Ground-state bootstrap of a triangle of double wells with a tail

On the whole of ℝ⁴, with ħ = 1, H = ½(p_x² + p_y² + p_z² + p_w²) + V and
  V = −(x² + y² + z² + w²) + 0.25(x⁴ + y⁴ + z⁴ + w⁴) + (x²y² + x²z² + y²z² + z²w²).
Bound the ground energy E₀ on both sides.

Bounds, including derived ones, are rounded outwards (lower ones down, upper ones up). Widths and growth factors come from the printed numbers, and keep two significant digits.

Expanded, V = 0.25x⁴ + x²y² + x²z² + 0.25y⁴ + y²z² + 0.25z⁴ + z²w² + 0.25w⁴ − x² − y² − z² − w². The ground state is invariant under w → −w, z → −z, y → −y, x → −x and (x, y) → (y, x). The partial derivatives of V are
  V_x = x³ + 2xy² + 2xz² − 2x
  V_y = 2x²y + y³ + 2yz² − 2y
  V_z = 2x²z + 2y²z + z³ + 2zw² − 2z
  V_w = 2z²w + w³ − 2w
Stationarity, ⟨[H, O]⟩ = 0, gives
  O = xp_x: ⟨p_x²⟩ = ⟨x⁴⟩ + 2⟨x²y²⟩ + 2⟨x²z²⟩ − 2⟨x²⟩
  O = zp_z: ⟨p_z²⟩ = 2⟨x²z²⟩ + 2⟨y²z²⟩ + ⟨z⁴⟩ + 2⟨z²w²⟩ − 2⟨z²⟩
  O = wp_w: ⟨p_w²⟩ = 2⟨z²w²⟩ + ⟨w⁴⟩ − 2⟨w²⟩
So E₀ = ⟨ε⟩, with ε = 0.75x⁴ + 3x²y² + 3x²z² + 0.75y⁴ + 3y²z² + 0.75z⁴ + 3z²w² + 0.75w⁴ − 2x² − 2y² − 2z² − 2w².

Every state has ⟨O†O⟩ ≥ 0, and the ground state also has ⟨O†[H, O]⟩ ≥ 0, as O cannot lower its energy. For O = ∂_x + W, with a polynomial W, these are ⟨P⟩ ≥ 0 and ⟨N⟩ ≥ 0, where
  P = xV_x + W² − W_x, N = ½V_xx − 2WV_x + 0.5|∇W|², and likewise in the other variables.

From below:
  O = ∂_x + 0.5x: P₁ = x⁴ + 2x²y² + 2x²z² − 1.75x² − 0.5
  O = ∂_y + 0.5y: P₂ = 2x²y² + y⁴ + 2y²z² − 1.75y² − 0.5
  O = ∂_z + z: P₃ = 2x²z² + 2y²z² + z⁴ + 2z²w² − z² − 1
  O = ∂_w + 0.3w: P₄ = 2z²w² + w⁴ − 1.91w² − 0.3
  ε − 0.5P₁ − 0.5P₂ − 0.5P₃ − 0.5P₄ = 0.25x⁴ + x²y² + x²z² + 0.25y⁴ + y²z² + 0.25z⁴ + z²w² + 0.25w⁴ − 1.125x² − 1.125y² − 1.5z² − 1.045w² + 1.15
This equals −1.3 + 0.505x²y² + 0.648x²z² + 0.648y²z² + 0.665z²w² + vᵀGv, where the positive pivots of G's Gaussian elimination show that it is a sum of squares:
  v = (w², z², y², x², 1), G = [0.25, 0.1675, 0, 0, −0.5225; 0.1675, 0.25, 0.176, 0.176, −0.75; 0, 0.176, 0.25, 0.2475, −0.5625; 0, 0.176, 0.2475, 0.25, −0.5625; −0.5225, −0.75, −0.5625, −0.5625, 2.45], pivots ≈ 0.25, 0.14, 0.025, 0.0048, 0.086
Hence E₀ ≥ −1.3.

From above:
  O = ∂_x + 1.9x: N₅ = −3.8x⁴ − 7.6x²y² − 7.6x²z² + 9.1x² + y² + z² + 0.805
  O = ∂_y + 1.9y: N₆ = −7.6x²y² − 3.8y⁴ − 7.6y²z² + x² + 9.1y² + z² + 0.805
  O = ∂_z + 2.5z: N₇ = −10x²z² − 10y²z² − 5z⁴ − 10z²w² + x² + y² + 11.5z² + w² + 2.125
  O = ∂_w + 1.8w: N₈ = −7.2z²w² − 3.6w⁴ + z² + 8.7w² + 0.62
  −ε − 0.203N₅ − 0.203N₆ − 0.175N₇ − 0.209N₈ = 0.0214x⁴ + 0.0856x²y² + 0.2928x²z² + 0.0214y⁴ + 0.2928y²z² + 0.125z⁴ + 0.2548z²w² + 0.0024w⁴ − 0.2253x² − 0.2253y² − 0.6275z² + 0.0067w² − 0.828285
This equals −1.65 + 0.0542x²y² + 0.203x²z² + 0.203y²z² + 0.257z²w² + vᵀGv:
  v = (w², z², y², x², 1), G = [0.0024, −0.0011, 0, 0, 0.00335; −0.0011, 0.125, 0.0449, 0.0449, −0.31375; 0, 0.0449, 0.0214, 0.0157, −0.11265; 0, 0.0449, 0.0157, 0.0214, −0.11265; 0.00335, −0.31375, −0.11265, −0.11265, 0.821715], pivots ≈ 0.0024, 0.12, 0.0052, 0.0052, 0.034
Hence E₀ ≤ 1.65.

Give weight 1 to x, y, z and w and weight 2 to each momentum. Both conditions, for all O up to a total weight, and stationarity, for products of two such O, form a semidefinite program in the moments. Its least and greatest ⟨H⟩ bound E₀, and its duals are checked exactly. The width between the bounds is relative to the zero-point energy, E₀ − min V ≈ 2.49.

constraints | free moments | lower | upper | width | seconds
⟨V⟩ with position moments only | 10 | −2.0001 | none | — | 0.04
weight 2, without ⟨O†[H, O]⟩ ≥ 0 | 10 | −1.19 | none | — | 0.1
weight 2 (19 operators) | 10 | −1.19 | 1.60 | 1.1 | 0.2
weight 3 (55 operators) | 27 | 0.448 | 0.89 | 0.18 | 0.7
weight 4 (140 operators) | 60 | 0.4923 | 0.542 | 0.020 | 2
weight 5 (316 operators) | 127 | 0.493360 | 0.49411 | 3.0×10⁻⁴ | 10
weight 6 (660 operators) | 245 | 0.4933882 | 0.49339624 | 3.2×10⁻⁶ | 120

Trial states give E₀ ≤ 0.579 (Hartree product) and E₀ ≤ 0.493406 (15 oscillator states a variable). The bootstrap's upper bound passes the first at weight 4.

With constraints left out at weight 4, each bound's distance from the opposite end of the best interval, [0.4933882, 0.49339624], grows by the factor in brackets:

restriction | lower | upper
no O above weight 2 mixes variables | −0.30 (×720) | 1.38 (×18)
no O above weight 2 mixes three variables | 0.4921 (×1.2) | 0.569 (×1.6)
⟨O†O⟩ only without momenta | −0.52 (×920) | 1.01 (×11)
⟨O†[H, O]⟩ ≥ 0 only to weight 3, stationarity kept | 0.448 (×41) | 0.89 (×8.2)
no O of weight 4 acts on x or y | 0.471 (×20) | 0.76 (×5.5)

The same constraints bound other means. The further columns are uncertified.

mean of | certified at weight 4 | a loose optimum at weight 2, without ⟨O†[H, O]⟩ ≥ 0 | Hartree product state
x² | [0.537, 0.554] | 0.96 | 0.51
z² | [0.335, 0.359] | 0.48 | 0.31
w² | [0.785, 0.883] | 1.76 | 0.81
x²y² | [0.228, 0.241] | 0 within 10⁻⁴ | 0.26
z²w² | [0.219, 0.243] | 0 within 10⁻⁴ | 0.25
y²w² | [0.428, 0.511] | 2.00 | 0.41
x⁴ | [0.781, 0.824] | 2.18 | 0.69
p_x² | [0.501, 0.514] | 0.26 | 0.51

The covariance of x² and y² is in [−0.079, −0.047], so they are anticorrelated. O = w + 0.01x²w + 0.01y²w − 0.07z²w − 0.07w³ has zero mean, ⟨O[H, O]⟩ ≤ 0.3589 and ⟨O²⟩ ≥ 0.5831, so E₁ − E₀ ≤ 0.616 (diagonalization gives 0.564). The variance of x is at least 0.537, so the dipole sum rule makes its polarizability at least 4 × 0.537² ≥ 1.153.